A rank-one comparison for the transverse-field Ising model on a graph of six sites and nine bonds

Each site has a spin ½ with Pauli matrices X, Y, Z, and a string is a product of these. Enclose the lowest eigenvalue E₀ of
  (a) H = −Z₁Z₂ − Z₁Z₃ − Z₂Z₃ − Z₂Z₄ − 2Z₂Z₅ − 2Z₂Z₆ − Z₃Z₄ − 2Z₃Z₅ − 2Z₃Z₆ − 2X₁ − 3X₂ − 2X₃ − 2X₄ − 2X₅ − 2X₆
  (b) H = −Z₁Z₂ − Z₁Z₃ − 2Z₂Z₃ − Z₂Z₄ − 2Z₂Z₅ − Z₂Z₆ − Z₃Z₄ − 2Z₃Z₅ − Z₃Z₆ − 2X₁ − 2X₂ − 2X₃ − 2X₄ − 3X₅ − 2X₆
  (c) H = −2Z₁Z₂ − 2Z₁Z₃ − 2Z₂Z₃ − 2Z₂Z₄ − 2Z₂Z₅ − 2Z₂Z₆ − 2Z₃Z₄ − 2Z₃Z₅ − 2Z₃Z₆ − 2X₁ − 3X₂ − 3X₃ − 2X₄ − 2X₅ − 2X₆

Bounds, including intermediate ones, are rounded outwards (lower ones down, upper ones up). Percentages come from the rounded numbers as printed.

(a) Write H = T + V, with T the field. Flipping all spins changes neither. In the Z basis and in binary order from all up, with the first spin kept up, V = −13, −5, −5, 3, −9, −1, −1, 7, 1, 1, 1, 1, 1, 1, 1, 1, 1, 1, 1, 1, 1, 1, 1, 1, 11, 3, 3, −5, 7, −1, −1, −9. Adding the two minima gives E₀ ≥ −13 − 13 = −26.

By Perron–Frobenius the ground state is even under that flip, and an even excitation of T's ground state φ reverses at least two X's. In the even sector, T's lowest level is −13 and its next is Δ = 2(2 + 2) = 8 higher, so there T ≥ −5 − 8|φ⟩⟨φ|. With D = V + 13.67, this gives H + 18.67 ≥ D − Δ|φ⟩⟨φ|. As D is positive, the right side is nonnegative just when ⟨φ|D⁻¹|φ⟩ ≤ 1/Δ, and φ weights all configurations equally. Counting equal values of V together, 32⟨φ|D⁻¹|φ⟩ is
  1/0.67 + 2/4.67 + 3/8.67 + 4/12.67 + 16/14.67 + 3/16.67 + 2/20.67 + 1/24.67 ≤ 3.9905 ≤ 32/8,
which proves E₀ ≥ −18.67.

For an upper bound, take these blocks side by side (unnormalized, with Z = 1 on ↑):
  |↑⟩ + 2|↓⟩ on site 1, with ⟨X₁⟩ = 4/5, ⟨Z₁⟩ = −3/5
  |↑⟩ + 4|↓⟩ on site 2, with ⟨X₂⟩ = 8/17, ⟨Z₂⟩ = −15/17
  |↑⟩ + 5|↓⟩ on site 3, with ⟨X₃⟩ = 5/13, ⟨Z₃⟩ = −12/13
  |↑⟩ + 2|↓⟩ on site 4, with ⟨X₄⟩ = 4/5, ⟨Z₄⟩ = −3/5
  |↑⟩ + 4|↓⟩ on site 5, with ⟨X₅⟩ = 8/17, ⟨Z₅⟩ = −15/17
  |↑⟩ + 4|↓⟩ on site 6, with ⟨X₆⟩ = 8/17, ⟨Z₆⟩ = −15/17
A term's mean is the product of its parts' means in the blocks. This gives ⟨H⟩ = −(−3/5)·(−15/17) − (−3/5)·(−12/13) − (−15/17)·(−12/13) − (−15/17)·(−3/5) − 2·(−15/17)·(−15/17) − 2·(−15/17)·(−15/17) − (−12/13)·(−3/5) − 2·(−12/13)·(−15/17) − 2·(−12/13)·(−15/17) − 2·(4/5) − 3·(8/17) − 2·(5/13) − 2·(4/5) − 2·(8/17) − 2·(8/17) ≤ −16.6164.

Hence −18.67 ≤ E₀ ≤ −16.6164, a gap of 57% of the trial energy's depth below the lowest level of the field alone (at −13). Numerically (uncertified) E₀ ≈ −16.9311, so the lower bound has 85% of the slack.

(b) Now V = −12, −8, −4, 0, −8, −4, 0, 4, 2, 2, 2, 2, 2, 2, 2, 2, 2, 2, 2, 2, 2, 2, 2, 2, 8, 4, 0, −4, 4, 0, −4, −8. Adding the two minima gives E₀ ≥ −13 − 12 = −25.

In the even sector, T's lowest level is −13 and its next is Δ = 2(2 + 2) = 8 higher, so there T ≥ −5 − 8|φ⟩⟨φ|. With D = V + 12.78, this gives H + 17.78 ≥ D − Δ|φ⟩⟨φ|. Then 32⟨φ|D⁻¹|φ⟩ is
  1/0.78 + 3/4.78 + 4/8.78 + 4/12.78 + 16/14.78 + 3/16.78 + 1/20.78 ≤ 3.9877 ≤ 32/8,
which proves E₀ ≥ −17.78.

For an upper bound, take these blocks side by side:
  |↑⟩ + 2|↓⟩ on site 1, with ⟨X₁⟩ = 4/5, ⟨Z₁⟩ = −3/5
  |↑⟩ + 5|↓⟩ on site 2, with ⟨X₂⟩ = 5/13, ⟨Z₂⟩ = −12/13
  |↑⟩ + 5|↓⟩ on site 3, with ⟨X₃⟩ = 5/13, ⟨Z₃⟩ = −12/13
  |↑⟩ + 2|↓⟩ on site 4, with ⟨X₄⟩ = 4/5, ⟨Z₄⟩ = −3/5
  |↑⟩ + 3|↓⟩ on site 5, with ⟨X₅⟩ = 3/5, ⟨Z₅⟩ = −4/5
  |↑⟩ + 2|↓⟩ on site 6, with ⟨X₆⟩ = 4/5, ⟨Z₆⟩ = −3/5
This gives ⟨H⟩ = −(−3/5)·(−12/13) − (−3/5)·(−12/13) − 2·(−12/13)·(−12/13) − (−12/13)·(−3/5) − 2·(−12/13)·(−4/5) − (−12/13)·(−3/5) − (−12/13)·(−3/5) − 2·(−12/13)·(−4/5) − (−12/13)·(−3/5) − 2·(4/5) − 2·(5/13) − 2·(5/13) − 2·(4/5) − 3·(3/5) − 2·(4/5) ≤ −16.1195.

Hence −17.78 ≤ E₀ ≤ −16.1195, a gap of 53% of the trial energy's depth below the lowest level of the field alone (at −13). Numerically E₀ ≈ −16.4842, so the lower bound has 78% of the slack.

(c) Now V = −18, −10, −10, −2, −10, −2, −2, 6, 2, 2, 2, 2, 2, 2, 2, 2, 2, 2, 2, 2, 2, 2, 2, 2, 14, 6, 6, −2, 6, −2, −2, −10. Adding the two minima gives E₀ ≥ −14 − 18 = −32.

In the even sector, T's lowest level is −14 and its next is Δ = 2(2 + 2) = 8 higher, so there T ≥ −6 − 8|φ⟩⟨φ|. With D = V + 18.46, this gives H + 24.46 ≥ D − Δ|φ⟩⟨φ|. Then 32⟨φ|D⁻¹|φ⟩ is
  1/0.46 + 4/8.46 + 6/16.46 + 16/20.46 + 4/24.46 + 1/32.46 ≤ 3.9876 ≤ 32/8,
which proves E₀ ≥ −24.46.

For an upper bound, take these blocks side by side:
  |↑⟩ + 4|↓⟩ on site 1, with ⟨X₁⟩ = 8/17, ⟨Z₁⟩ = −15/17
  |↑⟩ + 6|↓⟩ on site 2, with ⟨X₂⟩ = 12/37, ⟨Z₂⟩ = −35/37
  |↑⟩ + 6|↓⟩ on site 3, with ⟨X₃⟩ = 12/37, ⟨Z₃⟩ = −35/37
  |↑⟩ + 4|↓⟩ on site 4, with ⟨X₄⟩ = 8/17, ⟨Z₄⟩ = −15/17
  |↑⟩ + 4|↓⟩ on site 5, with ⟨X₅⟩ = 8/17, ⟨Z₅⟩ = −15/17
  |↑⟩ + 4|↓⟩ on site 6, with ⟨X₆⟩ = 8/17, ⟨Z₆⟩ = −15/17
This gives ⟨H⟩ = −2·(−15/17)·(−35/37) − 2·(−15/17)·(−35/37) − 2·(−35/37)·(−35/37) − 2·(−35/37)·(−15/17) − 2·(−35/37)·(−15/17) − 2·(−35/37)·(−15/17) − 2·(−35/37)·(−15/17) − 2·(−35/37)·(−15/17) − 2·(−35/37)·(−15/17) − 2·(8/17) − 3·(12/37) − 3·(12/37) − 2·(8/17) − 2·(8/17) − 2·(8/17) ≤ −20.8548.

Hence −24.46 ≤ E₀ ≤ −20.8548, a gap of 53% of the trial energy's depth below the lowest level of the field alone (at −14). Numerically E₀ ≈ −20.9882, so the lower bound has 96% of the slack.